Certified bond orders and spin densities of a C₁₁H₁₁ radical with one hexagon in the Hubbard model

The molecule is C₁₁H₁₁, with the SMILES [CH2]C1=CC(C=C)=CC(=C)C1=C. Its 11 carbons, numbered in that order, have one π orbital each, and the 11 bonds are 1–2–3–4–5–6, 7–8–9, 10–11, 2–10, 4–7 and 8–10. The Hamiltonian is H = −t Σ hᵢⱼ + U Σ nᵢ↑nᵢ↓, where hᵢⱼ = Σσ (c†ᵢσ cⱼσ + h.c.) hops along a bond. Here t = 1 and U = 2, so energies are in units of t.

Consider the lowest state of this finite lattice model with 11 π electrons and total spin S = Sᶻ = 1/2, or the equal mixture if there are several. We bound its expectation values of 12 local operators X, such as h₅₆, Sᶻ₁, n₁↑n₁↓ and S₅·S₆. A bond's order is ⟨hᵢⱼ⟩/2.

Bounds are rounded outwards (lower ones down, upper ones up). Ratios and percentages come from the printed numbers.

The Hückel levels are ±2.320, ±1.656, ±1.414, ±0.820, ±0.449 and 0, so 11 free electrons leave an open shell, with one in the orbital at 0. Atom by atom, the frontier orbital is (0.50, 0, −0.50, 0, 0, 0, 0.50, 0, −0.50, 0, 0) at 0. A Lanczos vector of spin 1/2 over 213,444 determinants shows that the lowest doublet has ⟨H⟩ ≤ −8.8933, against −8.2088 for the best determinant found, a correlation energy of 0.6845. So that doublet's ⟨X⟩ lies between the least and greatest values over all moments that obey its ceiling on ⟨H⟩, make ⟨A†B⟩ a positive semidefinite matrix, and have ⟨A†Z⟩ = 0 for Z = Σnᵢ − 11 and the total Sᶻ − 1/2 and S⁺. They are also invariant under particle–hole conjugation and the symmetry (1↔9, 2↔8, 3↔7). A and B run over 1, cᵢσ, nᵢ, nᵢ↑nᵢ↓, cᵢ↑cᵢ↓ and the spins Sᵢ and the families below, together with adjoints, spin-rotated images and i ↔ j.

level | added | moments | ⟨H⟩ ≥ | room under the ceiling | room/correlation energy | seconds for all X
1 | nᵢ↓cᵢ↑ on the 11 atoms | 384 | −9.3871 | 0.4938 | 72% | 5.5
2 | Sᶻᵢcⱼ↑ + S⁻ᵢcⱼ↓ on the 11 bonds | 729 | −9.1004 | 0.2071 | 30% | 19
3 | Sᶻᵢcₖ↑ + S⁻ᵢcₖ↓ on the 15 pairs i, k two bonds apart; c†ᵢσ cⱼσ′ and cᵢσ cⱼσ′ on the 11 bonds | 1925 | −9.0079 | 0.1146 | 17% | 190
4 | stationarity conditions, ⟨[H, A†B]⟩ = 0, true of any eigenstate, for A and B of the form cᵢ↑ or nᵢ↓cᵢ↑ | 2003 | −9.0053 | 0.1120 | 16% | 250

Each end of each interval on ⟨X⟩ has its own verified certificate.

X | free electrons | level 1 | level 2 | level 3 | level 4 | symmetry-averaged trial state
h₁₂ | 1.469 | [0.56, 1.77] | [0.81, 1.65] | [0.934, 1.572] | [1.051, 1.476] | 1.325
h₂₃ | 1.060 | [0.38, 1.56] | [0.61, 1.42] | [0.719, 1.323] | [0.828, 1.207] | 1.012
h₂,₁₀ | 0.762 | [0.22, 1.25] | [0.41, 1.12] | [0.500, 1.041] | [0.622, 0.937] | 0.761
h₃₄ | 1.216 | [0.51, 1.39] | [0.79, 1.34] | [0.916, 1.300] | [0.990, 1.233] | 1.151
h₅₆ | 1.817 | [0.51, 1.99] | [1.02, 1.94] | [1.221, 1.886] | [1.364, 1.727] | 1.653
h₅₆ − h₂,₁₀ | 1.055 | [−0.38, 1.54] | [0.16, 1.34] | [0.372, 1.240] | [0.565, 1.053] | 0.892
Sᶻ₁ | 0.125 | [−0.24, 0.35] | [−0.10, 0.34] | [−0.030, 0.313] | [0.002, 0.286] | 0.187
Sᶻ₁₁ | 0.000 | [−0.25, 0.49] | [−0.24, 0.38] | [−0.202, 0.276] | [−0.186, 0.226] | −0.060
n₁↑n₁↓ | 0.234 | [0.01, 0.25] | [0.044, 0.193] | [0.061, 0.177] | [0.083, 0.156] | 0.123
n₄↑n₄↓ | 0.250 | [0.04, 0.37] | [0.098, 0.283] | [0.121, 0.256] | [0.150, 0.230] | 0.190
S₂·S₁₀ | −0.054 | [−0.62, 0.62] | [−0.27, 0.05] | [−0.194, 0.001] | [−0.183, −0.005] | −0.087
S₅·S₆ | −0.310 | [−0.71, 0.71] | [−0.62, −0.21] | [−0.576, −0.285] | [−0.489, −0.336] | −0.454

Level 2 proves that bond 5–6 has a higher order than 2–10 and that the interaction lowers ⟨n₁↑n₁↓⟩. Level 4 proves that the interaction lowers ⟨S₅·S₆⟩. No level proves that the spin density on atom 11 is negative, as in the trial state. Subtracting level 4's intervals of h₅₆ and h₂,₁₀ would give [0.427, 1.105], 1.39 times as wide as bounding the difference itself. Stationarity narrows the intervals by 9% for S₂·S₁₀ up to 47% for S₅·S₆.

A worse trial state raises the ceiling. At level 3 the interval for h₂,₁₀ then grows like this:

ceiling raised by | room | interval | width/√room
0 | 0.1146 | [0.500, 1.041] | 1.6
0.1 | 0.2146 | [0.389, 1.122] | 1.6
0.3 | 0.4146 | [0.227, 1.224] | 1.5
2 | 2.1146 | [−0.500, 1.415] | 1.3

From the first row to the third, the width goes as the room to the power 0.48, near the ½ expected if the least energy at fixed ⟨X⟩ is quadratic in ⟨X⟩.